Two-dimensional He⁺ in an anisotropic trap, odd in x and z: a short moment bootstrap, with its complete proof

An electron moves in the xz plane at distance r from a charge 2 fixed at the origin, and at distance ρ from the z axis. A harmonic trap centred on the origin has frequency 0.08 along z and 0.25 across. E is the lowest level that is odd in x and z. In atomic units
  H = −∇²/2 + V, with V = −2/r + ρ²/32 + 2z²/625.
A large variational calculation gives a computed E, which guides the searches but is not used in the proofs. The task is to bound E from both sides without a basis set, by a proof that can be checked by hand.

The configurations are 0 ≤ ρ ≤ r, and V = −2/r + 2r²/625 + 561ρ²/20000. The lowest state is unique and has no nodes beyond those that its symmetry forces, so it is χ times a function of r and ρ², where χ = xz. As ∇²χ = 0, ∇²(χf) = χΔf, where Δf = ∇²f + 2∇χ·∇f/χ. Then, off the axis,
  |∇r|² = 1, |∇ρ|² = 1, ∇r·∇ρ = ρ/r, Δr = 5/r, Δρ = 2/ρ.

Let ψ be the lowest state, ⟨X⟩ the mean of X with weight |ψ|², and g = ∇ ln(ψ/χ). For any function f, ⟨f(H − E)⟩ = 0, which after integrating by parts reads
  ⟨f|g|²/2 + f(V − E) − Δf/4⟩ = 0.
For any vector field Y, integrating by parts gives
  ⟨Y·g + div Y/2⟩ = 0,
where div includes the weight |χ|², so that div(h∇v) = ∇h·∇v + hΔv. Here Y and ∇f must stay bounded near the charges, have no jumps, and grow at most like a power, so that no boundary term is left. The bootstrap keeps a few of these identities, forgets that they come from a wave function, and allows any probability distribution of the configuration and of g that satisfies them. The bound is the lowest energy of any allowed distribution. An identity that this distribution already satisfies can't improve it alone. One that it violates may not either, if other distributions tie with it. To prove a bound, add the identities with multipliers, so that f and Y become sums, and κ multiplies the virial theorem, ⟨|g|²/2 − V′/2⟩ = 0, where V′ is the derivative of V with respect to a dilation, which multiplies each term by its degree in length. Completing the square in g gives
  ⟨f(V − E) − κV′/2 − Δf/4 + div Y/2 − |Y|²/(2(f + κ))⟩ ≤ 0, provided that f ≥ 0 and f + κ ≥ 0.
So if the function in these brackets is nowhere negative with E₀ in place of E, then (E − E₀)⟨f⟩ ≥ 0, and E ≥ E₀. “Proved” means that this was verified rigorously for all configurations by Bernstein subdivision. Proved bounds are rounded outwards. Limits are for ε → 0⁺, and a vanishing probability can still add to a mean that is large there. The distributions are rounded, so they meet even the kept identities only to within about 3% of their terms.

Each round scans a list of 11 simple identities for single additions, taking each f with its matching Y. It also looks for groups, by adding all the identities up to some degree and, if they gain, dropping the least useful in turn. It sets aside additions that gain too little, are numerically doubtful, or would bring more than 6 new identities or 11 in all. Of the rest it keeps the one with the largest estimate of ln(old gap/new gap)/(n + 1), even if another has a better bound. Here n is the number of identities added, and the gap is to the computed E. Any other additions shown are picked afterwards, and only if their bounds are worse and don't nearly tie. The tests on the distributions also come afterwards, and play no part in the choice.

Start with (1) and (2):
  (1) f = 1: ⟨|g|²⟩/2 − 2⟨1/r⟩ + 2⟨r²⟩/625 + 561⟨ρ²⟩/20000 − E = 0.
  (2) Y = ∇r: ⟨∇r·g⟩ + 5⟨1/r⟩/2 = 0.
With f = 1 and Y = 0.86∇r, E ≥ −0.292 is proved.
The allowed distribution with the lowest energy is about this one (computed), which no wave function has:
  probability 1 at r = 2.9, ρ = 0 (along the axis), with g = −0.86∇r

Round 1. Some of the candidate identities, tested on this distribution with E = −0.292:
  (3) Y = ρ∇ρ: ⟨ρ∇ρ·g⟩ + 3/2 = 0.
    Here the left side is 0 + 1.50 ≈ 1.50.
  (4) The virial theorem, from ⟨[H, G]⟩ = 0 for the generator G of dilations: ⟨|g|²⟩/2 − ⟨1/r⟩ − 2⟨r²⟩/625 − 561⟨ρ²⟩/20000 = 0.
    Here the left side is 0.370 − 0.345 − 0.027 + 0 ≈ −0.002.
  (5) Y = r∇r: ⟨r∇r·g⟩ + 3 = 0.
    Here the left side is −2.49 + 3.00 ≈ 0.51.
Adding identities to those kept so far would give (computed):
  (3): E ≥ −0.187
  (4): no gain (meaning under about 1% of what is left to gain)
  (5): E ≥ −0.280
Keep (3). The optimum is near f = 1 and Y = 0.906∇r + 0.0723ρ∇ρ.
The search goes on, and adds identities in four more rounds. A short proof is then sought for each round in turn, from the last back, and this is the latest round that gives one. The best bound proved along the way, by Bernstein subdivision, is E ≥ −0.14464, with f = 1 + 0.114r + 0.00224ρ², Y = (0.89276 + 0.1334r + 0.0052r² + 0.0048ρ²)∇r + (0.03056ρ + 0.0284rρ)∇ρ and κ = 0.086.

No short proof is found for E₀ = −0.19, so settle for E₀ = −0.2. Try larger and larger scales for the multipliers, rounding them to whole numbers one at a time and optimizing the rest again. The shortest proof found has f = 40 and Y = 37∇r + 3ρ∇ρ. Then
  Δf = 0
  div Y = 185/r + 9
  |Y|² = 1369 + 222ρ²/r + 9ρ²
  U = f(V − E₀) − Δf/4 + div Y/2 = 12.5/r + 12.5 + 0.128r² + 1.122ρ²
No term of f is negative, so it remains to show that 2fU ≥ |Y|². Multiply by D = 250r, which is positive:
  2DU = 6250 + 6250r + 64r³ + 561rρ²
  D|Y|² = 342250r + 55500ρ² + 2250rρ²
  N = D(2fU − |Y|²) = 250000 − 92250r − 55500ρ² + 2560r³ + 20190rρ²
Put r = ρ + v, with ρ ≥ 0 and v ≥ 0. Then
  N = 250000 − 92250ρ − 92250v − 55500ρ² + 22750ρ³ + 27870ρ²v + 7680ρv² + 2560v³
Rounding each coefficient down gives N ≥ 20Q, where
  Q = 12500 − 4615ρ − 4615v − 2775ρ² + 1135ρ³ + 1390ρ²v + 384ρv² + 128v³ = (725 + 354ρ)(9 − 4ρ − 2v)²/5 + 10(3 − v)²(7 + 11v) + 125 + 451ρ/5 + 35v + 13ρ²/5 + 1144ρv/5 + 10v² + 11ρ³/5 + 1286ρ²v/5 + 504ρv²/5 + 18v³
In the final forms, every term is a product of squares and of factors that are nonnegative in the allowed ranges, so N ≥ 0 everywhere, and E ≥ −0.2.

For an upper bound, try ψ = χP exp(−S), with S = αr and P a polynomial. With the parameters optimized (computed), a constant polynomial gives −0.1258.
For one more term in it, eight candidates are tried. The best, and a few of those that do clearly worse, would give:
  ρ²: −0.1398
  r⁴: −0.1305
  r³: −0.1319
Keep ρ².

Take S = r and P = 36 − ρ². By the variational principle E ≤ ⟨WP² + |∇P|²/2⟩/⟨P²⟩, where ⟨X⟩ is now the mean of X with weight |χ|² exp(−2S). Here
  W = V + ΔS/2 − |∇S|²/2 = 1/(2r) − 1/2 + 2r²/625 + 561ρ²/20000
  P² = 1296 − 72ρ² + ρ⁴
  |∇P|²/2 = 2ρ²
Averaged over directions with weight |χ|², ρ² → r²/2, ρ⁴ → 5r⁴/16 and ρ⁶ → 7r⁶/32. The radial integral has the weight r⁵, with r from 0 to ∞. Every integrand is then a polynomial times an exponential, and ∫rⁿ exp(−kr) = n!/kⁿ⁺¹. This gives ⟨1/r⟩ = 2/5, ⟨ρ²/r⟩ = 3/2, ⟨r²⟩ = 21/2, ⟨ρ²⟩ = 21/4, ⟨ρ⁴/r⟩ = 105/8, ⟨r²ρ²⟩ = 189/2, ⟨ρ⁴⟩ = 945/16, ⟨r²ρ⁴⟩ = 51975/32 and ⟨ρ⁶⟩ = 72765/64.
With the exact means, ⟨P²⟩ = 15633/16 and ⟨WP² + |∇P|²/2⟩ ≈ −135.84, which proves E ≤ −0.1390.

Together, −0.2 ≤ E ≤ −0.1390, a window of 0.061.